Quantum bond vibrations in an acyclic C₉H₁₁⁺ skeleton

In a Su–Schrieffer–Heeger model without Coulomb terms, 8 π electrons in all, each of spin ½, move on 9 carbon atoms, bonded along 1–2–3–4–5–6, 3–9, 4–8, 5–7. The one-electron matrix h has −t on each of the 8 bonds, and each t is the coordinate of its own untruncated oscillator, with the potential (t − 1)²/κ and the quantum ω. In units of an unstrained bond's hopping, κ = 0.6 and ω = 0.1. Enclose the ground energy E, counted from the free oscillators' zero-point energy.

Bounds are rounded outwards (lower ones down, upper ones up), and both terms of a bond's energy are rounded so as to lower it. The tables' gaps come from the printed numbers.

At t = 1, det(x + h) = x(x⁸ − 8x⁶ + 18x⁴ − 12x² + 2). The occupied Hückel levels are −2.165, −1.528, −0.854, −0.501, which before rounding give −10.094. A Lewis structure that doubles 1–2, 3–9, 4–8, 5–7, at t = 1.6, gives E ≤ −4·2.6 = −10.4.

At any geometry the electrons' energy is at least −tr|X| − μ, with X = h − μ, and tr|X| ≤ tr(A + XA⁻¹X)/2 for every matrix A > 0. That is quadratic in the t's, so H lies above a set of softened harmonic oscillators. For μ = 0 and a diagonal A, each atom adds −A/2. A bond gains −ct², with c the mean of 1/A on its two atoms, and its ground energy is −c/(1 − κc) + (ω/2)(√(1 − κc) − 1).
A = 1.9, as in McClelland's bound, gives E ≥ −9·0.95 − 8(0.7693 + 0.0087) = −14.774. Better, take A = 1.5 on the five atoms with one bond, 2.1 on the one atom with two bonds and 2.4 on the three atoms with three bonds:
one bond of type 1–2: c = 4/7, 1 − κc = 23/35, energy −0.8696 − 0.0095
four bonds of type 1–3: c = 13/24, 1 − κc = 27/40, energy −0.8025 − 0.009
one bond of type 2–3: c = 25/56, 1 − κc = 41/56, energy −0.6098 − 0.0073
two bonds of type 3–3: c = 5/12, 1 − κc = 3/4, energy −0.5556 − 0.0067
So E ≥ −(5·1.5 + 1·2.1 + 3·2.4)/2 − 1·0.8791 − 4·0.8115 − 1·0.6171 − 2·0.5623 = −14.2668.

From above, relaxing the bonds to t = 1 + κp, with p the bond order, moves the levels to −2.86, −2.14, −1.35, −0.88, at an elastic cost of 2.204. From the unrounded levels, that determinant gives E ≤ −12.259, and mixing in states with one phonon and one electron–hole pair gives E ≤ −12.279 (20 ms). The unrounded levels' HOMO–LUMO gap goes from 0.501 to 0.879. The tables give upper minus lower bound relative to the upper bound's gain over Hückel, here 2.185. The choice A = |X|, with μ at the Fermi level, makes the inequality exact at one geometry. At the relaxed one its diagonal is 1.46, 1.88, 2.15, 2.12, 2.25, 1.17, 1.17, 1.37, 1.34. The first two rows are worked above, and each later bound is a separate certificate with a full matrix A.
A | E ≥ | gap
a number | −14.774 | 114%
by number of bonds | −14.2668 | 91%
|X| with every t ≈ 1.38 | no bound: the oscillators are unstable | undefined
|X| at the relaxed geometry | −12.380 | 4.6%
optimized (40 ms) | −12.377 | 4.5%

At the relaxed geometry the comparison potential touches the true one and is convex, so for classical nuclei that geometry is the global minimum (to 10⁻⁶ in energy). The optimized A leaves frequencies of 0.44, 0.62, 0.67, 0.71, 0.77, 0.81, 0.85, 0.86 times ω. Against the determinant it loses 0.118, 2.4% of that in the potential's minimum and 97.6% in zero-point energy, while the phonon admixture gains 0.020. Uncertified:
bonds | Hückel p | relaxed t | mean t in the lower bound
1–2 | 0.91 | 1.56 | 1.56
2–3 | 0.41 | 1.21 | 1.21
3–4 | 0.38 | 1.20 | 1.20
3–9 | 0.82 | 1.53 | 1.52
4–5 | 0.35 | 1.18 | 1.18
4–8 | 0.85 | 1.54 | 1.53
5–6, 5–7 | 0.66 | 1.40 | 1.40

one change | range of relaxed t | E ≥, relaxed A | E ≥, optimized A | E ≤ | gap
ω = 0.03 | as above | −12.296 | −12.295 | −12.265 | 1.4%
ω = 0.3 | as above | −12.619 | −12.596 | −12.314 | 13%
ω = 0.5 | as above | −12.859 | −12.802 | −12.345 | 20%
ω = 1 | as above | −13.458 | −13.281 | −12.407 | 38%
κ = 0.1 | 1.03 to 1.09 | −10.474 | −10.474 | −10.453 | 5.8%
κ = 0.2 | 1.07 to 1.18 | −10.853 | −10.853 | −10.814 | 5.4%
κ = 0.3 | 1.10 to 1.28 | −11.233 | −11.232 | −11.178 | 5.0%
κ = 1.2 | 1.31 to 2.15 | unstable | −14.695 | −14.522 | 3.9%
κ = 1.5 | 1.36 to 2.44 | unstable | −15.874 | −15.660 | 3.8%